Classical spins with Kitaev and single-ion terms on the kagome lattice, with J₁, K₁, J₃ and A

The infinite kagome lattice consists of the integer points (x, y) with x and y not both even, with metric R² = x² + xy + y². Each site has a classical unit vector S in three dimensions, and each pair of class 1 has the energy J₁ S·S′ + K₁ S_γS′_γ and each pair of class 3 has the energy J₃ S·S′. For the separation (x, y) from S to S′, n is the shortest integer vector along (x + y, −x, −y), and γ is the axis on which n vanishes. Each site adds A(S_x + S_y + S_z)².

class | R² | example | pairs per site
1 | 1 | (1,0) to (0,1) | 2
3 | 4 | (0,1) to (2,1), a site at its midpoint | 2

Bound the ground-state energy per site, E₀, for (J₁, K₁, J₃, A) = (5, 3, 1, −2), (−4, −5, 2, 2), (6, −6, −1, −2) and (−2, −1, 1, 2).

Decimal bounds are rounded outwards (lower ones down, upper ones up). Gaps come from the printed bounds.

The Luttinger–Tisza method relaxes |S| = 1 on every site to ⟨|S|²⟩ = 1 on average. The energy is then a quadratic form in Fourier modes, so E₀ ≥ min λ(k), where λ is the lowest eigenvalue of Λ = ½ Σ M e^(ik·r), summed over the separations r from one sublattice to another, with M the matrix of a bond S·MS′ (and twice the single-ion matrix at r = 0). Here k·r = ux + vy, and the sublattices are those of (0,1), (1,0) and (1,1). The nonzero upper entries are
Λ(1x,1x) = Λ(1y,1y) = Λ(1z,1z) = J₃(cos 2u + cos(2u−2v)) + A
Λ(1x,1y) = Λ(1x,1z) = Λ(1y,1z) = Λ(2x,2y) = Λ(2x,2z) = Λ(2y,2z) = Λ(3x,3y) = Λ(3x,3z) = Λ(3y,3z) = A
Λ(1x,2x) = J₁ cos(u−v) + K₁ cos(u−v)
Λ(1x,3x) = Λ(1y,3y) = J₁ cos u
Λ(1y,2y) = Λ(1z,2z) = J₁ cos(u−v)
Λ(1z,3z) = J₁ cos u + K₁ cos u
Λ(2x,2x) = Λ(2y,2y) = Λ(2z,2z) = J₃(cos(2u−2v) + cos 2v) + A
Λ(2x,3x) = Λ(2z,3z) = J₁ cos v
Λ(2y,3y) = J₁ cos v + K₁ cos v
Λ(3x,3x) = Λ(3y,3y) = Λ(3z,3z) = J₃(cos 2u + cos 2v) + A

Symmetric points of the zone, with some exact eigenvalues, are:
k₁ = (0°, 0°): 2J₃ − J₁ − K₁, and eight more
k₂ = (90°, 0°): −2J₃ (×2), −J₁, J₁, 3A − 2J₃, and four more
k₃ = (−60°, 60°): (J₁ + K₁ − 2J₃)/2, and eight more

For (5, 3, 1, −2), the largest singular value of M is 8 in class 1 and 1 in class 3, and the single-ion term is at least −6, so term by term E₀ ≥ −2·8 − 2·1 − 6 = −24.
In floating point, λ = −10.6238, −12.3723, −13.0356 at the symmetric points. The least found is −13.0356, at k₃. A grid of N steps along each reciprocal period misses at most B(2π/N)²/8, where B sums bounds on Λ's second derivatives in those phases. With B = 21/2, the grids N = 8, 64, 8192 (refined only where needed, in interval arithmetic) have the least λ = −12.9479, −13.0342, −13.0356, and so prove E₀ ≥ −13.76, −13.047, −13.0357, in 0.3 s.
Noncoplanar spins, optimized in the 12-site cell with periods (4,0), (0,4) (directions not listed), have energies per site, coupling by coupling, of (−4.37370, −2.31311, 0, −4.27837) and E ≤ −10.9651. So −13.0357 ≤ E₀ ≤ −10.9651. Relative to the size of the upper bound, the gaps were 119% (terms) and 19% (Luttinger–Tisza).

For (−4, −5, 2, 2), the largest singular value of M is 9 in class 1 and 2 in class 3, and the single-ion term is at least 0, so term by term E₀ ≥ −2·9 − 2·2 = −22.
Here λ = −7.6676, −8, −13/2 at the symmetric points. The least found is −8.5317, at k = (56.7°, 0°). With B = 29/2, the grids N = 8, 64, 8192 have the least λ = −8.4727, −8.5315, −8.5317, and so prove E₀ ≥ −9.6, −8.549, −8.5318, in 0.9 s. The eigenvector there would need |S|² = (0.630, 1.185, 1.185) on the sublattices.
Noncoplanar spins, optimized in the 36-site cell with periods (6,0), (−4,8) (directions not listed), have energies (−5.9306, −3.4822, 1.1144, 0.1057) and E ≤ −8.1927. So −8.5318 ≤ E₀ ≤ −8.1927. The gaps were 169% (terms) and 4.1% (Luttinger–Tisza).

For (6, −6, −1, −2), the largest singular value of M is 6 in class 1 and 1 in class 3, and the single-ion term is at least −6, so term by term E₀ ≥ −2·6 − 2·1 − 6 = −20.
Here λ = −14.3551, −10.8990, −9.1414 at the symmetric points. The least found is −14.3551, at k₁. With B = 10, the grids N = 8, 64, 8192 each have the least λ = −14.35507, and so prove E₀ ≥ −15.13, −14.368, −14.3551.
Noncoplanar spins with periods (2,0), (0,2), pointing along [19,19,33] at (1,0); [277,−1275,−1516] at (0,1); [−1275,277,−1516] at (1,1), have energies (−4.89250, −2.79256, −2, −3.96211) and E ≤ −13.6471. So −14.3551 ≤ E₀ ≤ −13.6471. The gaps were 47% (terms) and 5.2% (Luttinger–Tisza).

For (−2, −1, 1, 2), the largest singular value of M is 3 in class 1 and 1 in class 3, and the single-ion term is at least 0, so term by term E₀ ≥ −2·3 − 2·1 = −8.
Here λ = −2.6928, −2.7016, −5/2 at the symmetric points. The least found is −3.2640, at k = (34.1°, −34.1°). With B = 13/2, the grids N = 8, 64, 8192 have the least λ = −3.2567, −3.2638, −3.2640, and so prove E₀ ≥ −3.76, −3.2717, −3.2641, in 0.7 s. The eigenvector there would need |S|² = (0.97, 0.97, 1.06) on the sublattices.
Noncoplanar spins, optimized in the 33-site cell with periods (2,2), (−10,12) (directions not listed), have energies (−2.7788, −0.5088, 0.1139, 0.0053) and E ≤ −3.1684. So −3.2641 ≤ E₀ ≤ −3.1684. The gaps were 152% (terms) and 3.0% (Luttinger–Tisza).